A spin-8 Bose gas with collision energies 7, 5, 4, 2, 7, 2, 0, 2, 3: bounds for all particle numbers

N bosons of spin f = 8 share one spatial mode, so each has 17 states. With n_F the number of pairs of total spin F = 0, 2, 4, 6, 8, 10, 12, 14, 16,
H = 7 n₀ + 5 n₂ + 4 n₄ + 2 n₆ + 7 n₈ + 2 n₁₀ + 2 n₁₄ + 3 n₁₆.
Bound the ground-state energy E_N for every N, and the energy per pair e = lim 2E_N/N².

Bounds are rounded outwards (lower ones down, upper ones up), and the certificate's constant and x_F terms down. Gaps and percentages come from the printed numbers, and pair fractions are rounded to sum to 1.

The energy per pair is linear in the fractions x_F of pairs with each F, and any condensate bounds it from above. In one Zeeman state the x_F are squared Clebsch–Gordan coefficients, and the energies are about 3 for |8⟩, 2.516 for |7⟩, 1.703 for |6⟩, 1.982 for |5⟩, 3.162 for |4⟩, 2.649 for |3⟩, 2.840 for |2⟩, 3.004 for |1⟩ and 3.158 for |0⟩. The lowest has x = (0, 0, 0, 0, 0, 0, 91/261, 70/279, 360/899) and the energy 13780/8091. Among all superpositions of two Zeeman states, the following have the two lowest interior minima. The state √p |7⟩ + √(1 − p) |5⟩ has at most (78/31) p² + 1.98225 (1 − p)² + 3.00433 p(1 − p), which is at most 1.828 at p = 0.321. The state √p |8⟩ + √(1 − p) |2⟩ has at most 3 p² + 2.8398 (1 − p)² + 1.8365 p(1 − p), which is at most 1.918 at p = 12/25. A search over all 17 amplitudes finds nothing below the best of these, so e ≤ 1.704, with x ≈ (0, 0, 0, 0, 0, 0, 0.349, 0.251, 0.400).

For k = 1, …, 16, the rank-k multipole's square, N + 2 Σ R_k(F) n_F with the 6j symbol R_k(F) = 17{8 8 F; 8 8 k}, isn't negative. So G_k = Σ R_k(F) x_F ≥ −1/(N − 1), which tends to 0. Minimizing over the x_F under such conditions bounds e from below. Start from e ≥ 0 at x₁₂ = 1, and each time impose the violated one that gains most. Only the closest runners-up are named, and bounds come from the unrounded minima.
1. G₂ = (2280 x₀ + 1999 x₂ + 1390 x₄ + 565 x₆ − 300 x₈ − 965 x₁₀ − 1126 x₁₂ − 415 x₁₄ + 1600 x₁₆)/2280 is −0.494 there. Imposing G₂ ≥ 0 gives e ≥ 1.239, at x₁₂ ≈ 0.587 and x₁₆ ≈ 0.413. In its place, G₇ (which was −0.31) would give 0.885, G₆ (which was −0.21) would give 0.760 and G₃ (which was −0.14) would give 0.627.
2. G₇ = (−511290 x₀ − 27807 x₂ + 214705 x₄ − 106035 x₆ − 79875 x₈ + 162565 x₁₀ − 159159 x₁₂ + 200265 x₁₄ + 16900 x₁₆)/511290 is −0.169 there. Imposing G₇ ≥ 0 gives e ≥ 1.574, at x₁₂ ≈ 0.383, x₁₄ ≈ 0.276 and x₁₆ ≈ 0.341. In its place, G₆ (which was −0.093) would give 1.471.
3. G₃ = (−1596 x₀ − 1211 x₂ − 469 x₄ + 301 x₆ + 714 x₈ + 505 x₁₀ − 231 x₁₂ − 735 x₁₄ + 784 x₁₆)/1596 is −0.015 there. Imposing G₃ ≥ 0 gives e ≥ 1.584, at x₁₀ ≈ 0.017, x₁₂ ≈ 0.380, x₁₄ ≈ 0.259 and x₁₆ ≈ 0.344.
All 16 now hold. As Σ x_F = 1,
7 x₀ + 5 x₂ + 4 x₄ + 2 x₆ + 7 x₈ + 2 x₁₀ + 2 x₁₄ + 3 x₁₆ ≥ 1.5841 + 1.42 G₂ + 2.52 G₇ + 0.68 G₃ + 7.1959 x₀ + 2.8239 x₂ + 0.6918 x₄ + 0.4583 x₆ + 5.6922 x₈,
so for every N, 1.5841 N(N − 1) − 4.62 N ≤ 2E_N ≤ (13780/8091) N(N − 1). This certificate is rounded.

Unrounded, the best condensate has, for k ≤ 8, G₁ ≈ 0.50, G₂ ≈ 0.063, G₃ ≈ 0.031, G₄ ≈ 0.17, G₅ ≈ 0.17, G₆ ≈ 0.045, G₇ ≈ 0.0030, G₈ ≈ 0.074. With its energy rounded up to 1.704, the excess of 0.1199 over 1.5841 comes from the certificate's terms (multiplier times value in the unrounded state), led by 1.42·0.0632 for G₂ (75%), 0.68·0.0307 for G₃ (17%) and 2.52·0.00297 for G₇ (6%). The other 2% is rounding.

Any q of the bosons have at least the q-particle ground energy, so that energy per pair also bounds e. It can be taken for the plain H, or after subtracting the best multiples of the G_k.
q | levels | e ≥, plain | e ≥, with G_k | gap | time
2 | 9 | 0.000 | 1.584 | 12% | 2 ms
3 | 41 | 0.934 | 1.584 | 12% | 0.1 s
4 | 177 | 1.155 | 1.584 | 12% | 0.3 s
Gaps are shares of 412/153 − 1.704, the gain over the mean pair energy. So 1.584 ≤ e ≤ 1.704. With the energy capped at that upper bound, the linear program proves that the optimal condensate has x₀ ≤ 0.015 and a spin per boson, √(72 G₁), of 3.62 to 6.01.

At finite N, the bounds on E_N are:
N | ≥ (same certificate) | ≥ (linear program at this N) | ≤ (diagonalization) | ≤ (condensate)
4 | 0.2 | 2.4 | 7.0 | 10.3
5 | 4.2 | 6.1 | 13.1 | 17.1
6 | 9.9 | 11.8 | 20.8 | 25.6
8 | 25.8 | 28.4 | 41.3 | 47.7